Lower bounds from smaller clusters, for charges (−1, −1, −2, +5, −1) of masses (10, 10, 1.5, 1, 1) in a plane

Five point charges move in a continuous plane, with H = Σ pᵢ²/2mᵢ + Σᵢ<ⱼ qᵢqⱼ/rᵢⱼ and ħ = 1. Particles 1 to 5 have charges −1, −1, −2, +5, −1 and masses 10, 10, 1.5, 1, 1. E is the bottom of the spectrum, at zero total momentum, with identical particles symmetric in space. Labels such as 14 name groups of particles. Bound E by splitting H.

Bounds are rounded outwards (lower ones down, upper ones up), with each ν in the sums over pairs rounded down. Gaps, and percentages of them, come from the printed numbers.

If H is split into pieces, E is at least the sum of their ground energies. An attraction −g/r with kinetic energy νk²/2, where the momentum k is conjugate to the separation, has the ground energy −2g²/ν. An isolated pair has ν = 1/mᵢ + 1/mⱼ:
attracting pairs | g | ν | energy alone
14, 24 | 5 | 1.1 | −45.45
34 | 10 | 5/3 | −120
45 | 5 | 2 | −25

Drop the repulsions (12, 13, 15, 23, 25, 35) and divide each particle's kinetic energy equally among its attractions. Rounded down, the pairs get ν₁₄ = ν₂₄ = 0.35; ν₃₄ = 11/12; ν₄₅ = 1.25, so E ≥ −2[2 × 25/0.35 + 100/(11/12) + 25/1.25] ≥ −543.90. Better, particle 4 gives 0.37 to 14, 0.36 to 24 and 0.27 to 34. Then ν₁₄ = 0.47; ν₂₄ = 0.46; ν₃₄ = 0.9366; ν₄₅ = 1, and E ≥ −2[25/0.47 + 25/0.46 + 100/0.9366 + 25/1] ≥ −478.62.

At zero total momentum p₁ can be eliminated, and any combination Σcₙpₙ with cⱼ − cᵢ = 1 (and c₁ = 0) is conjugate to the separation of i and j. A semidefinite program picks
k₁₄ = 0.394p₂ + 0.557p₃ + p₄ + 0.399p₅, ν₁₄ = 0.642
k₂₄ = −0.394p₂ + 0.162p₃ + 0.606p₄ + 0.005p₅, ν₂₄ = 0.642
k₃₄ = −0.626p₃ + 0.374p₄ + 0.001p₅, ν₃₄ = 1.398
k₄₅ = −0.036p₃ − 0.138p₄ + 0.862p₅, ν₄₅ = 1.34
To three decimals, Σνk² is 0.199p₂² + 0.766p₃² + 1.099p₄² + 1.098p₅² + 0.2p₂·p₃ + 0.199p₂·p₄ + 0.199p₂·p₅ + 0.2p₃·p₄ + 0.201p₃·p₅ + 0.198p₄·p₅, and twice the kinetic energy is 0.2p₂² + 0.767p₃² + 1.1p₄² + 1.1p₅² + 0.2p₂·p₃ + 0.2p₂·p₄ + 0.2p₂·p₅ + 0.2p₃·p₄ + 0.2p₃·p₅ + 0.2p₄·p₅. Unrounded, the latter minus the former is positive semidefinite. So E ≥ −2[2 × 25/0.642 + 100/1.398 + 25/1.34] ≥ −336.14.

A triple can also keep part of a repulsion. Each takes a positive part of the kinetic form, which fixes its three ν (rounded here, with their shares of the isolated values; the rest of each is spent in triples that lack that pair). Its energy is at least inf (hφ)/φ for its Hamiltonian h and any φ > 0 (Barta). Here log φ is a polynomial of 255 terms in compactified distances, and Bernstein expansions verify the infimum. With optimized shares:
124: potential −2.25/r₁₄ − 2.25/r₂₄ + 1/r₁₂, with ν₁₄ = 0.4481 (41%), ν₂₄ = 0.4481 (41%), ν₁₂ = 0.0582 (29%). Its pair 14 alone would have −22.60, and the triple is above −41.070.
134 (and likewise 234): potential −2.2/r₁₄ − 4.45/r₃₄ + 2/r₁₃, with ν₁₄ = 0.3615 (33%), ν₃₄ = 0.7174 (43%), ν₁₃ = 0.1998 (26%). Its pair 34 alone would have −55.21, and the triple is above −62.518.
145 (and likewise 245): potential −0.55/r₁₄ − 1.275/r₄₅ + 1/r₁₅, with ν₁₄ = 0.08955 (8.1%), ν₄₅ = 0.40442 (20%), ν₁₅ = 0.18835 (17%). Its pair 45 alone would have −8.039, and the triple is above −8.152.
345: potential −1.1/r₃₄ − 2.45/r₄₅ + 2/r₃₅, with ν₃₄ = 0.1641 (9.8%), ν₄₅ = 0.7226 (36%), ν₃₅ = 0.4220 (25%). Its pair 45 alone would have −16.61, and the triple is above −16.870.
So E ≥ −41.070 − 2 × 62.518 − 2 × 8.152 − 16.870 ≥ −199.28.

From above, 300 correlated Gaussians give E ≤ −184.81, in ball arithmetic. Relative to that energy:
pieces | E ≥ | gap | seconds
pairs, equal shares | −543.90 | 194% | –
pairs, tuned shares | −478.62 | 159% | –
pairs, mixed momenta | −336.14 | 82% | 0.04
triples | −199.28 | 7.8% | 250
Thus −199.28 ≤ E ≤ −184.81, from the row for triples. Triples close 90% of the gap that pairs leave.

The rest is uncertified. The triples' own trial energies add up to −196.62, so up to about 18% of their gap comes from bounding them, and the rest from the splitting. With the repulsions dropped, the best triples would give about −324. In the Gaussian state the repulsion is 15.9 (12), 56.8 (13, 23), 9.12 (15, 25) and 8.92 (35), or 60% of the pairs' gap of 151.33. Each triple's mean in that state exceeds its bound. The last column is the loss, relative to |E|, of the best splitting without that triple and its copies.
triple | mean | excess, over all copies | loss without it
124 | −38.338 | 2.732 | 10%
134 (×2) | −58.680 | 7.676 | 37%
145 (×2) | −6.928 | 2.448 | 7.2%
345 | −15.261 | 1.609 | 6.8%

The relaxations' optimal ⟨1/r⟩, beside the Gaussian state's:
pairs | coupling | pairs' optimum | triples' optimum | Gaussians
12 | +1 | dropped | 14 | 15.9
13, 23 | +2 | dropped | 12 | 14.2
14, 24 | −5 | 31.2 | 21 | 20.4
15, 25 | +1 | dropped | 4.7 | 4.56
34 | −10 | 28.6 | 23 | 23.1
35 | +2 | dropped | 4.7 | 4.46
45 | −5 | 14.9 | 7.1 | 5.03